Density-matrix bounds for triplet Ge₂ as its bond stretches, (8e, 8o)

The bond length is set to r = 2, 2.38, 2.9, 3.5, 4, 4.8 and 6 Å. At each point H is the Coulomb Hamiltonian of 8 electrons in the 8 natural orbitals of a ³B₂u CASSCF/cc-pVDZ solution, with 28 inner orbitals (7 ag, 1 b₁g, 3 b₂g, 3 b₃g, 1 au, 7 b₁u, 3 b₂u, 3 b₃u) kept full. The orbitals are instead those of ³B₁g at 2.9, 3.5 and 4 Å. This finite model is defined by its integrals in double precision, and its lower bounds say nothing about the continuum.

Orbitals at 2.38 Å (D2h labels; main atomic weights):
1 (ag): σ; Ge 4s 88%, Ge 4p 12%
2 (b₁u): σ*; Ge 4s 82%, Ge 4p 18%
3 (b₃u): π; Ge 4p 99%
4 (ag): σ; Ge 4p 87%, Ge 4s 12%
5 (b₂u): π; Ge 4p 99%
6 (b₂g): π*; Ge 4p 100%
7 (b₃g): π*; Ge 4p 99%
8 (b₁u): σ*; Ge 4p 78%, Ge 4s 17%

E(r) is H's lowest triplet eigenvalue, in millihartree (mEh) from −4150.599 hartree. The correlation energy will mean its depth below Φ, the high-spin determinant of these orbitals with most weight in that state. How do the lower bounds hold up along this path, and what do they prove about its shape?

Energy bounds are rounded outwards (lower ones down, upper ones up). The gaps and percentages that follow come from the printed numbers.

⟨H⟩ is linear in the one- and two-electron density matrices (the moments), so its minimum under conditions that every state obeys is a lower bound, here certified in interval arithmetic. The minimizing moments are called the optimum. With annihilators a, occupations n = a†a and their total N, ⟨B†B⟩ ≥ 0 for any linear combination B of monomials aa (D), a†a† (Q) or a†a (G). For aaa (T1) or a†aa (T2), the three-electron terms cancel in ⟨B†B + BB†⟩ ≥ 0. With S_z = S = 1, the sum rules are ⟨X(N↑ − 5)⟩ = ⟨X(N↓ − 3)⟩ = ⟨XS₊⟩ = 0 for X = 1 or a†a.

Full CI gives the trial state Ψ, which is numerically exact, so the gaps below are the lower bounds' own slack.
r | state | natural occupations | weight of Φ | correlation energy | E ≤
2 Å | ³B₂u | 1.99 1.93 1.93 1.02 0.98 0.08 0.05 0.02 | 0.91 | 69.7 | −45.368
2.38 Å | ³B₂u | 1.98 1.94 1.87 1.01 0.97 0.13 0.06 0.03 | 0.87 | 82.5 | −82.76
2.9 Å | ³B₁g | 1.98 1.96 1.91 0.94 0.94 0.09 0.09 0.09 | 0.87 | 77.6 | −58.642
3.5 Å | ³B₁g | 1.97 1.97 1.76 0.83 0.83 0.24 0.20 0.20 | 0.71 | 111 | −17.85
4 Å | ³B₁g | 1.97 1.97 1.47 0.64 0.64 0.53 0.39 0.39 | 0.43 | 149 | −1.27
4.8 Å | ³B₂u | 1.97 1.97 1.03 0.97 0.60 0.54 0.49 0.43 | 0.16 | 222 | 2.416
6 Å | ³B₂u | 1.97 1.97 1.00 1.00 0.54 0.52 0.51 0.49 | 0.13 | 262 | 3.645
At 4 Å, 4.8 Å and 6 Å, Φ is a poor reference. It may lie well above the Hartree–Fock determinant, which would make the relative gaps there look smaller.

Lower bounds, with each gap as a share of the correlation energy:
r | DQ | DQG | DQG+T1 | DQG+T1+T2
2 Å | −505 (659%) | −67.2 (31%) | −56.14 (15%) | −46.497 (1.6%)
2.38 Å | −764 (826%) | −109.3 (32%) | −97.70 (18%) | −85.02 (2.7%)
2.9 Å | −990 (1200%) | −81.0 (29%) | −71.00 (16%) | −60.261 (2.1%)
3.5 Å | −1162 (1031%) | −42.6 (22%) | −33.68 (14%) | −22.24 (4.0%)
4 Å | −1263 (847%) | −23.4 (15%) | −16.56 (10%) | −6.75 (3.7%)
4.8 Å | −1394 (629%) | −10.26 (5.7%) | −5.76 (3.7%) | 1.702 (0.32%)
6 Å | −1550 (593%) | −6.14 (3.7%) | −2.60 (2.4%) | 3.585 (0.023%)
mean seconds | 0.2 | 0.5 | 1.1 | 6.0

Next is the DQG optimum, uncertified. An eigenvalue is the least value of a condition's mean square over B with coefficients of norm 1 (– if above −10⁻⁵). At every point another triplet is so close that the optimum may resemble a mixture of states.
r | DQG gap | largest difference from Ψ's occupations | T1 eigenvalue | T2 eigenvalue | gap closed by T1
2 Å | 21.832 | 0.40 | −0.026 | −0.031 | 51%
2.38 Å | 26.54 | 0.48 | −0.041 | −0.040 | 44%
2.9 Å | 22.358 | 0.37 | −0.040 | −0.036 | 45%
3.5 Å | 24.75 | 0.42 | −0.035 | −0.045 | 36%
4 Å | 22.13 | 0.33 | −0.048 | −0.068 | 31%
4.8 Å | 12.676 | 0.31 | −0.063 | −0.11 | 36%
6 Å | 9.785 | 0.12 | −0.079 | −0.10 | 36%

At 2.38 Å, where the DQG gap is largest in mEh, Ψ has the leading weights |22211000⟩ 0.872, |22011200⟩ 0.037, |22110110⟩ 0.020 (digits are occupations of that point's natural orbitals, in order). The DQG optimum violates T1, for example on orbitals 3 [π] and 6 [π*]. For B = a₆↑a₃↓a₃↑ (braces are anticommutators), {B†, B} = n₃↑n₃↓n₆↑ + (1−n₃↑)(1−n₃↓)(1−n₆↑) = 1 − n₃↑ − n₃↓ − n₆↑ + n₃↑n₃↓ + n₃↑n₆↑ + n₃↓n₆↑ has the mean 0.004 in Ψ, but −0.033 in that optimum. Alone, this inequality gains next to nothing.

That optimum also violates T2, for example on orbitals 3, 5 [π] and 6 [π*]. For B = a†₅↓a₆↑a₃↑, {B†, B} = n₃↑(1−n₅↓)n₆↑ + (1−n₃↑)n₅↓(1−n₆↑) = n₅↓ − n₃↑n₅↓ + n₃↑n₆↑ − n₅↓n₆↑ has the mean 0.009 in Ψ, but −0.028 in that optimum. Alone, this inequality gains next to nothing.

At 6 Å, Ψ has the leading weights |22111010⟩ 0.251, |22110101⟩ 0.234, |22201100⟩ 0.129. The DQG optimum violates T1, for example on orbitals 3 [π] and 4 [π*]. For B = a₄↓a₄↑a₃↑, {B†, B} = n₃↑n₄↑n₄↓ + (1−n₃↑)(1−n₄↑)(1−n₄↓) = 1 − n₃↑ − n₄↑ − n₄↓ + n₃↑n₄↑ + n₃↑n₄↓ + n₄↑n₄↓ has the rounded mean 0.000 in Ψ, but −0.026 in that optimum. Alone, this inequality gains next to nothing.

One point's lower bound and another's upper bound enclose E(6 Å) − E(2.38 Å), which the trial energies put at 86.405.
conditions | at least | at most | width over that
DQG | −6.14 − (−82.76) = 76.62 | 3.645 − (−109.3) = 112.945 | 42%
DQG+T1 | −2.60 − (−82.76) = 80.16 | 3.645 − (−97.70) = 101.345 | 25%
DQG+T1+T2 | 3.585 − (−82.76) = 86.345 | 3.645 − (−85.02) = 88.665 | 2.7%
DQG proves that 2.38 Å is the lowest of these points in this orbital space, whereas DQ cannot rule out 2 Å, 2.9 Å, 3.5 Å, 4 Å, 4.8 Å or 6 Å.